Magnetization curves of an Ising model on the triangular lattice, with J₁, J₂, J₃, J₅ and J₆

The infinite triangular lattice consists of the integer points (x, y), with metric R² = x² + xy + y². Each site has a spin σ = ±1, and H = Σ J σᵢσⱼ, counting each pair once, with couplings labelled by symmetry class.

class | R² | example | pairs per site
1 | 1 | (0,0) to (1,0) | 3
2 | 3 | (0,0) to (1,1) | 3
3 | 4 | (0,0) to (2,0) | 3
5 | 9 | (0,0) to (3,0) | 3
6 | 12 | (0,0) to (2,2) | 3

Bound the least energy per site E₀ at each magnetization M from 0 to 1/2, for (J₁, J₂, J₃, J₅, J₆) = (5, 3, 2, −1, 1).

With spatial averages M = ⟨σ⟩ and C = ⟨σᵢσⱼ⟩, the energy per site is E = 3J₁C₁ + 3J₂C₂ + 3J₃C₃ + 3J₅C₅ + 3J₆C₆. An inequality that holds in every state of a small cluster can be averaged over all the cluster's symmetry images. That makes it a linear constraint on these moments in any configuration, periodic or not. Below, a, b, c, … are the values on a cluster's sites, in order, and brackets give the classes of their pairs. Coexisting domains of two structures attain the chord between their points (M, E). Kanamori's method proves a chord to be E₀ by writing E minus the chord as a sum of nonnegative terms.

For (5, 3, 2, −1, 1), E = 15C₁ + 9C₂ + 6C₃ − 3C₅ + 3C₆. A search of periodic cells suggests these structures, with moments (M, C₁, C₂, C₃, C₅, C₆):
I: σ = +1 only at (0,0), (2,0), (2,1), (0,2), with periods (3,0), (0,3) (9-site 3×3 cell); (−1/9, −1/27, −1/3, −1/27, 1, −1/3); E = −70/9
II: σ = −1 only at (0,0), (2,0), (1,1), (2,1), with periods (3,0), (0,3) (9-site 3×3 cell); (1/9, −1/27, −1/3, −1/27, 1, −1/3); E = −70/9
III: σ = −1 only where y ≡ 0 mod 3 (3-site cell); (1/3, 1/9, −1/3, 1/9, 1, −1/3); E = −14/3
IV: σ = −1 only at (0,0), (2,0), with periods (3,0), (0,3) (9-site 3×3 cell); (5/9, 7/27, 1/9, 7/27, 1, 1/9); E = 34/9

On the equilateral triangle a (2,−2), b (−2,0), c (0,2) [all pairs in class 6], ⟨(a+b+c)²⟩ = 3 + 6C₆ ≥ 1, as the sum is odd, so L₁ = 1 + 3C₆ ≥ 0.
On the straight row a (0,0), b (1,0), c (3,0) [ab in class 1; bc in 3; ac in 5], (a+b−c)² ≥ 1 gives L₂ = 1 + C₁ − C₃ − C₅ ≥ 0.
On a (1,−1), b (2,−1), c (0,0), d (1,0), e (2,0), f (0,1), g (1,1), k (2,1), l (0,2), m (1,2), add these lines, whose means follow the arrows:
  3(ab + ac + km + lm) + 2(bd + be + cd + cf + de + df + dg + eg + ek + fg + fl + gk + gl) − (ad + gm) → 36C₁
  4(bc + bg + cg + dk + dl + kl) + 2ef + ae + af + em + fm → 30C₂
  3(ag + dm) + 2(bf + bk + ce + cl + el + fk) → 18C₃
  −4am → −4C₅
  2(bl + ck) − (ak + al + bm + cm) → 0, in a further class 4, with R² = 7
Over 2¹⁰ states the least sum is −16, so L₃ = 8 + 18C₁ + 15C₂ + 9C₃ − 2C₅ ≥ 0.
On the sites of L₃, add:
  3(ab + ac + km + lm) + 2(bd + be + cd + cf + de + df + dg + eg + ek + fg + fl + gk + gl) + ad + gm → 40C₁
  2(bc + bg + cg + dk + dl + ef + kl) + ae + af + em + fm → 18C₂
  2(bf + bk + ce + cl + el + fk) + ag + dm → 14C₃
  −8am → −8C₅
  2(bl + ck) − (ak + al + bm + cm) → 0, in class 4
Over 2¹⁰ states the least sum is −16, so L₄ = 8 + 20C₁ + 9C₂ + 7C₃ − 4C₅ ≥ 0.
Chord I–II is exact, as E + 70/9 = L₁ + (1/9)L₂ + (1/3)L₃ + (4/9)L₄ + (4/9)(1 − C₅) ≥ 0.
On (−2,0), (1,0), (0,2) [bc in 2; ab in 5; ac in 6], (a−b+c)² ≥ 1 gives L₅ = 1 − C₂ − C₅ + C₆ ≥ 0.
On the regular hexagon a (1,0), b (2,0), c (0,1), d (2,1), e (0,2), f (1,2) [ab, ac, bd, ce, df, ef in 1; ad, ae, bc, bf, cf, de in 2; af, be, cd in 3], ⟨(a+b+c+d+e+f−1)²⟩ = 7 − 12M + 12C₁ + 12C₂ + 6C₃ ≥ 1, so L₆ = 1 − 2M + 2C₁ + 2C₂ + C₃ ≥ 0.
On the sites of L₃, add:
  −2(a + m) − 4(b + c + d + e + f + g + k + l) → −36M
  3(ab + ac + km + lm) + 2(bd + be + cd + cf + de + df + dg + eg + ek + fg + fl + gk + gl) + ad + gm → 40C₁
  2(bc + bg + cg + dk + dl + ef + kl) + ae + af + em + fm → 18C₂
  2(bf + bk + ce + cl + el + fk) + ag + dm → 14C₃
  −8am → −8C₅
  2(bl + ck) − (ak + al + bm + cm) → 0, in class 4
Over 2¹⁰ states the least sum is −20, so L₇ = 10 − 18M + 20C₁ + 9C₂ + 7C₃ − 4C₅ ≥ 0.
Chord II–III is exact, as E − (14M − 28/3) = (13/21)L₁ + (1/7)L₂ + (8/7)L₅ + (22/7)L₆ + (3/7)L₇ ≥ 0.
On (0,0), (2,2) [in class 6], L₈ = ⟨(1−a)(1−b)⟩ = 1 − 2M + C₆ ≥ 0.
On the sites of L₆, ⟨(a+b+c+d+e+f−3)²⟩ = 15 − 36M + 12C₁ + 12C₂ + 6C₃ ≥ 1, so L₉ = 7 − 18M + 6C₁ + 6C₂ + 3C₃ ≥ 0.
On the sites of L₃, add:
  −4(a + m) − 8(b + c + d + e + f + g + k + l) → −72M
  3(ab + ac + km + lm) + 2(bd + be + cd + cf + de + df + dg + eg + ek + fg + fl + gk + gl) → 38C₁
  2(bc + bg + cg + dk + dl + ef + kl) + ae + af + em + fm → 18C₂
  2(ag + bf + bk + ce + cl + dm + el + fk) → 16C₃
  −8am → −8C₅
  2(bl + ck) − (ak + al + bm + cm) → 0, in class 4
Over 2¹⁰ states the least sum is −32, so L₁₀ = 16 − 36M + 19C₁ + 9C₂ + 8C₃ − 4C₅ ≥ 0.
Chord III–IV is exact, as E − (38M − 52/3) = (4/9)L₂ + 3L₈ + (2/3)L₉ + (5/9)L₁₀ + (1/3)(1 − C₅) ≥ 0.

So in a field, with energy E − hM, M = 1/9 for 0 < h < 14 and M = 1/3 for 14 < h < 38. A linear program at fixed M also bounds E₀, starting from the range that the one-site moment leaves each term alone (Fréchet's inequalities). The table gives its bound at the M of II and III as larger clusters are admitted, and the worst gap there, relative to the 220/27 by which II beats a random arrangement with the same M, which has E = 10/27.

M | 1/9 | 1/3 | gap
each term alone (Fréchet) | −86/3 | −14 | 256%
plus L on ≤ 3 sites | −82/3 | −14 | 240%
plus L on ≤ 6 sites | −10 | −6 | 27%
plus L on ≤ 10 sites | −70/9 | −14/3 | 0

The searches whose results were kept took 0.9 s.